Lowest level of a polyomino of 17 squares with hard, free and attractive walls

· · A · B C
· · D E F ·
G H I J K L
M N O P Q ·

In the union of these 17 unit squares, a particle has the energy ∫|∇ψ|² + ∮αψ², so that ∂ψ/∂n + αψ = 0 on the boundary. Here α = −0.5 along the top of BC; α = 0 (free, or Neumann) along the bottom of MNOPQ and the top of E; and α = ∞ (hard, ψ = 0) on every other wall. Bound the lowest eigenvalue λ, in the continuum, and decide its sign. Also bound s = ∫ψ² over the wall with α = −0.5, for the normalized ground state.

Bounds are rounded outwards (lower ones down, upper ones up). Gaps and the bounds on s come from the printed numbers.

Along a straight run of squares, the energy per unit probability is at least the lowest level of an interval with the same length and end coefficients.

direction | runs | length | α at the ends | level ≥
along x | A | 1 | ∞, ∞ | 9.869
along x | BC | 2 | ∞, ∞ | 2.467
along x | DEF | 3 | ∞, ∞ | 1.096
along x | GHIJKL | 6 | ∞, ∞ | 0.274
along x | MNOPQ | 5 | ∞, ∞ | 0.394
along y | ADIO | 4 | 0, ∞ | 0.154
along y | BFKQ | 4 | −0.5, 0 | −0.267
along y | C | 1 | −0.5, ∞ | 1.358
along y | EJP | 3 | 0, 0 | 0
along y | GM, HN | 2 | 0, ∞ | 0.616
along y | L | 1 | ∞, ∞ | 9.869

No square's two runs are cheaper than K's, so slicing gives λ ≥ 0.007.

From above, try a piecewise bilinear ψ with these corner values:

 ·  ·  0  0  0  0  0
 ·  ·  0  0  0  0  0
 0  0  0  8  6  0  0
 0  8 14 16 11  0  0
 0 11 19 20 13  0  ·

Summed over A to Q, ∫|∇ψ|² = (0 + 0 + 0 + 256 + 304 + 144 + 256 + 816 + 912 + 336 + 496 + 0 + 564 + 394 + 136 + 274 + 874)/6 = 2881/3 and ∫ψ² = (0 + 0 + 0 + 256 + 592 + 144 + 256 + 1488 + 3696 + 3948 + 892 + 0 + 1092 + 6280 + 10780 + 8236 + 1732)/36 = 9848/9. The integral of ψ² is 0 where α = −0.5. So λ ≤ 8643/9848 ≤ 0.8777.

Hersch's method gives each shared edge its own number p, and adds p∫ψ² over that edge to the energy on one side and −p∫ψ² on the other, which changes nothing in total. Each square then separates into intervals with these Robin coefficients at their ends (α at walls), and λ is at least the lowest square's level. The table gives each interval's two coefficients and its ground state, with rounded constants and coordinates measured within the square, and adds up the exact levels, each rounded down.

square | x ends: ground state | y ends: ground state | level ≥
A | (∞, ∞): sin(πx) | (−3.04, ∞): sinh(3.03(1−y)) | 9.869 − 9.155 = 0.714
B | (∞, 1.2): sin(2.09x) | (−1.77, −0.5): cosh(1.91(1−y) − 0.27) | 4.375 − 3.642 = 0.733
C | (−1.2, ∞): sinh(0.790(1−x)) | (∞, −0.5): sin(1.17y) | −0.625 + 1.358 = 0.733
D | (∞, −0.58): sin(1.08x) | (−0.93, 3.04): sinh(0.653(1−y) + 0.22) | 1.159 − 0.426 = 0.733
E | (0.58, 0.84): cos(1.12x − 0.48) | (−0.46, 0): cosh(0.735(1−y)) | 1.256 − 0.540 = 0.716
F | (−0.84, ∞): sin(0.682(1−x)) | (−0.5, 1.77): sin(0.519(1−y) + 0.29) | 0.464 + 0.269 = 0.733
G | (∞, −0.96): sin(0.345x) | (−0.79, ∞): sin(0.777(1−y)) | 0.119 + 0.604 = 0.723
H | (0.96, −0.77): sinh(0.719x + 0.97) | (−0.55, ∞): sin(1.11(1−y)) | −0.518 + 1.234 = 0.716
I | (0.77, −0.06): cos(0.730x − 0.81) | (−0.37, 0.93): sin(0.426(1−y) + 0.43) | 0.532 + 0.181 = 0.713
J | (0.06, 0.64): cos(0.771x − 0.078) | (−0.23, 0.46): cos(0.340y + 0.60) | 0.593 + 0.115 = 0.708
K | (−0.64, 3.04): sin(0.501(1−x) + 0.16) | (0.03, 0.5): cos(0.679y − 0.044) | 0.250 + 0.460 = 0.710
L | (−3.04, ∞): sinh(3.03(1−x)) | (∞, ∞): sin(πy) | −9.155 + 9.869 = 0.714
M | (∞, −0.97): sin(0.299x) | (0, 0.79): cos(0.787y) | 0.089 + 0.619 = 0.708
N | (0.97, −0.34): sin(0.497x + 0.47) | (0, 0.55): cos(0.680y) | 0.247 + 0.462 = 0.709
O | (0.34, 0.07): cos(0.617x − 0.50) | (0, 0.37): cos(0.573y) | 0.380 + 0.328 = 0.708
P | (−0.07, 0.74): cos(0.709x + 0.098) | (0, 0.23): cos(0.462y) | 0.502 + 0.213 = 0.715
Q | (−0.74, ∞): sin(0.861(1−x)) | (0, −0.03): cosh(0.174y) | 0.740 − 0.031 = 0.709

Hence λ ≥ 0.708, set by J, M and O. Subdividing tightens this. Each row below uses the optimal p on its grid for the lower bound, and Rayleigh–Ritz with piecewise biquadratic functions for the upper one. The best trial state's kinetic energy is 0.778. Graded parts grow as 1:3:5:… from both ends.

parts per side | numbers p | functions | lower | upper | gap/kinetic energy | time
1 | 22 | 58 | 0.712 | 0.796 | 11% | 10 ms
2 equal | 112 | 254 | 0.740 | 0.788 | 6.2% | 30 ms
4 graded | 496 | 1054 | 0.761 | 0.781 | 2.6% | 80 ms
8 graded | 2080 | 4286 | 0.7710 | 0.7784 | 0.95% | 0.3 s
16 graded | 8512 | 17278 | 0.7746 | 0.7775 | 0.37% | 1.6 s

The attraction is too weak to pull λ below zero, which slicing is the first to prove.

If α = −0.5 is changed to β, the old ground state shows that the new level is at most 0.7775 + (β + 0.5)s.

β | lower | upper | hence
−0.75 | 0.7735 | 0.7777 | s ≤ 0.0160
−0.55 | 0.7735 | 0.7778 | s ≤ 0.0800
−0.45 | 0.7735 | 0.7778 | nothing
−0.25 | 0.7736 | 0.7778 | nothing

The best biquadratic trial state has s = 0.000166.